Quantum bond vibrations in a C₂₂H₁₆ skeleton with one four-membered ring and three eight-membered rings

In a Su–Schrieffer–Heeger model without Coulomb terms, 22 π electrons in all, each of spin ½, move on 22 carbon atoms, bonded along 1–2–3–4–5–6–7–8–1, 5–10–11–12–13–14–15–16–9–10, 6–9, 13–22–21–20–19–18–17–14. The one-electron matrix h has −t on each of the 25 bonds, and each t is the coordinate of its own untruncated oscillator, with the potential (t − 1)²/κ and the quantum ω. In units of an unstrained bond's hopping, κ = 0.4 and ω = 0.1. Enclose the ground energy E, counted from the free oscillators' zero-point energy.

Bounds are rounded outwards (lower ones down, upper ones up), and both terms of a bond's energy are rounded so as to lower it. The tables' gaps come from the printed numbers.

At t = 1, det(x + h) = x²(x³ + x² − 2x − 1)(x³ − x² − 2x + 1)(x⁷ + 4x⁶ − 2x⁵ − 21x⁴ − 7x³ + 31x² + 14x − 9)(x⁷ − 4x⁶ − 2x⁵ + 21x⁴ − 7x³ − 31x² + 14x + 9). The occupied Hückel levels are −2.520, −2.201, −1.802, −1.645, −1.623, −1.457, −1.247, −1.096, −0.445, −0.381, 0, which before rounding give −28.831. A Lewis structure that doubles 1–2, 3–4, 5–10, 6–9, 7–8, 11–12, 13–22, 14–17, 15–16, 18–19, 20–21, at t = 1.4, gives E ≤ −11·2.4 = −26.4.

At any geometry the electrons' energy is at least −tr|X|, with X = h − μ, and tr|X| ≤ tr(A + XA⁻¹X)/2 for every matrix A > 0. That is quadratic in the t's, so H lies above a set of softened harmonic oscillators. For μ = 0 and a diagonal A, each atom adds −A/2. A bond gains −ct², with c the mean of 1/A on its two atoms, and its ground energy is −c/(1 − κc) + (ω/2)(√(1 − κc) − 1).
A = 1.9, as in McClelland's bound, gives E ≥ −22·0.95 − 25(0.6667 + 0.0056) = −37.7075. Better, take A = 1.8 on the 16 atoms with two bonds and 2.2 on the six atoms with three bonds:
twelve bonds of type 2–2: c = 5/9, 1 − κc = 7/9, energy −0.7143 − 0.006
eight bonds of type 2–3: c = 50/99, 1 − κc = 79/99, energy −0.633 − 0.0054
five bonds of type 3–3: c = 5/11, 1 − κc = 9/11, energy −0.5556 − 0.0048
So E ≥ −(16·1.8 + 6·2.2)/2 − 12·0.7203 − 8·0.6384 − 5·0.5604 = −37.5528.

From above, relaxing the bonds to t = 1 + κp, with p the bond order, moves the levels to −3.03, −2.68, −2.24, −2.06, −2.03, −1.84, −1.56, −1.35, −0.55, −0.51, −0.11, at an elastic cost of 3.559. From the unrounded levels, that determinant gives E ≤ −32.362, and mixing in states with one phonon and one electron–hole pair gives E ≤ −32.426 (60 ms). The unrounded levels' HOMO–LUMO gap goes from 0 to 0.226. The tables give upper minus lower bound relative to the upper bound's gain over Hückel, here 3.595. The choice A = |X|, with μ at the Fermi level, makes the inequality exact at one geometry. At the relaxed one its diagonal is 1.58, 1.58, 1.58, 1.55, 1.78, 1.78, 1.55, 1.58, 1.80, 1.80, 1.58, 1.57, 1.86, 1.86, 1.57, 1.58, 1.52, 1.59, 1.57, 1.57, 1.59, 1.52. The first two rows are worked above, and the last bound is a separate certificate with a full matrix A.
A | E ≥ | gap
a number | −37.7075 | 147%
by number of bonds | −37.5528 | 143%
|X| with every t ≈ 1.23 | no bound: A is singular | undefined
|X| at the relaxed geometry | no bound: the oscillators are unstable | undefined
optimized (10 ms) | −32.787 | 10%

The optimized A leaves frequencies of 0.48 to 0.90 times ω. Against the determinant it loses 0.425, 18% of that in the potential's minimum and 82% in zero-point energy, while the phonon admixture gains 0.064. Uncertified:
bonds | relaxed t | mean t in the lower bound
1–2, 3–4, 7–8 | 1.19 | 1.24
1–8, 2–3 | 1.31 | 1.26
4–5, 6–7 | 1.30 | 1.25
5–6 | 1.07 | 1.12
5–10, 6–9 | 1.20 | 1.20
9–10 | 1.16 | 1.15
9–16, 10–11 | 1.24 | 1.24
11–12, 15–16 | 1.27 | 1.26
12–13, 14–15 | 1.23 | 1.24
13–14 | 1.09 | 1.14
13–22, 14–17 | 1.28 | 1.22
17–18, 21–22 | 1.21 | 1.26
18–19, 20–21 | 1.30 | 1.24
19–20 | 1.20 | 1.26

one change | range of relaxed t | E ≥, relaxed A | E ≥, optimized A | E ≤ | gap
ω = 0.03 | as above | unstable | −32.515 | −32.383 | 3.7%
ω = 0.3 | as above | unstable | −33.391 | −32.529 | 23%
ω = 0.5 | as above | unstable | −33.907 | −32.611 | 34%
ω = 1 | as above | unstable | −35.039 | −32.767 | 58%
κ = 0.1 | 1.02 to 1.07 | unstable | −29.894 | −29.728 | 19%
κ = 0.2 | 1.04 to 1.15 | unstable | −30.869 | −30.626 | 14%
κ = 0.3 | 1.06 to 1.23 | unstable | −31.831 | −31.525 | 11%
κ = 1.2 | 1.17 to 2.05 | unstable | −40.462 | −39.777 | 6.3%
κ = 1.5 | 1.21 to 2.36 | unstable | −43.423 | −42.661 | 5.5%